Valence bonds for a Heisenberg magnet on a graph of six sites and seven bonds

Site i has spin sᵢ and spin vector Sᵢ (ħ = 1). Enclose the lowest level E₀ of total spin 0, for
  (a) H = S₁·S₂ + S₁·S₃ + S₂·S₃ + 2S₂·S₄ + 2S₃·S₄ + 2S₄·S₅ + 2S₄·S₆, with all spins 1/2
  (b) H = S₁·S₂ + S₁·S₃ + 3S₂·S₃ + 2S₂·S₄ + 2S₃·S₄ + S₄·S₅ + S₄·S₆, with all spins 1/2
  (c) H = S₁·S₂ + 4S₁·S₃ + 5S₂·S₃ + 5S₂·S₄ + S₃·S₄ + S₄·S₅ + S₄·S₆, with all spins 1/2

(a) Let (i j) be the singlet ↑ᵢ↓ⱼ − ↓ᵢ↑ⱼ. A basis is a = (1 2)(3 4)(5 6), b = (1 6)(2 3)(4 5), c = (1 2)(3 6)(4 5), d = (1 4)(2 3)(5 6), e = (1 6)(2 5)(3 4). The operator Tᵢⱼ = ½ − 2Sᵢ·Sⱼ is 1 minus the swap, and crossed bonds reduce by (1 3)(2 4) = (1 2)(3 4) + (1 4)(2 3). It turns a, b, c, d, e into
  T₁₂: 2a, −c, 2c, −a, −a
  T₁₃: a + d, b + c, b + c, a + d, −a − b − c − d
  T₂₃: −d, 2b, −b, 2d, −b
  T₂₄: a + d, b + e, −a − b − d − e, a + d, b + e
  T₃₄: 2a, −e, −a, −a, 2e
  T₄₅: −c, 2b, 2c, −b, −b
  T₄₆: a + c, b + d, a + c, b + d, −a − b − c − d
Here H = 11/4 + K/2 with K = −T₁₂ − T₁₃ − T₂₃ − 2T₂₄ − 2T₃₄ − 2T₄₅ − 2T₄₆, and
  Ka = −11a − 2d
  Kb = −11b − 2d
  Kc = 2a + 2b − 9c + 2d + 2e
  Kd = −7d
  Ke = 4a + 4b + 3c + 3d − 6e

The characteristic polynomial is x⁵ + 44x⁴ + 758x³ + 6364x² + 25905x + 40656 = (x + 7)(x + 11)²(x² + 15x + 48). The factor x² + 15x + 48 first vanishes at −15/2 − √33/2 ≈ −10.37. The lowest root is −11. Hence E₀ = −11/4 = −2.75. The best single pairing, (1 5)(2 3)(4 6), has −9/4, so resonance supplies about 18% of E₀. An eigenvector is −a + b.

(b) Here H = 11/4 + K/2 with K = −T₁₂ − T₁₃ − 3T₂₃ − 2T₂₄ − 2T₃₄ − T₄₅ − T₄₆, and
  Ka = −10a
  Kb = −12b − d
  Kc = 3a + 4b − 6c + 2d + 2e
  Kd = −10d
  Ke = 3a + 4b + 2c + 2d − 6e

The characteristic polynomial is x⁵ + 44x⁴ + 756x³ + 6304x² + 25280x + 38400 = (x + 4)(x + 8)(x + 10)²(x + 12). The lowest root is −12. Hence E₀ = −13/4 = −3.25. The best single pairing, (1 5)(2 3)(4 6), has −3, so resonance supplies about 7.7% of E₀. An eigenvector is 2b + d.

(c) Here H = 9/2 + K/2 with K = −T₁₂ − 4T₁₃ − 5T₂₃ − 5T₂₄ − T₃₄ − T₄₅ − T₄₆, and
  Ka = −14a − 4d
  Kb = −22b − 3c − d − 4e
  Kc = 5a + 6b − 9c + 5d + 5e
  Kd = −7a − 20d
  Ke = 6a + 6b + 5c + 5d − 7e

The characteristic polynomial is x⁵ + 72x⁴ + 1976x³ + 25652x² + 156056x + 349776 = (x² + 34x + 252)(x³ + 38x² + 432x + 1388). At x = −20 − u, x³ + 38x² + 432x + 1388 is −(u³ + 22u² + 112u + 52), which has no zero for u ≥ 0. The lowest root is −17 − √37 ≈ −23.0828. Hence E₀ = −4 − √37/2 ≈ −7.0414. The best single pairing, (1 3)(2 4)(5 6), has −27/4, so resonance supplies about 4.1% of E₀.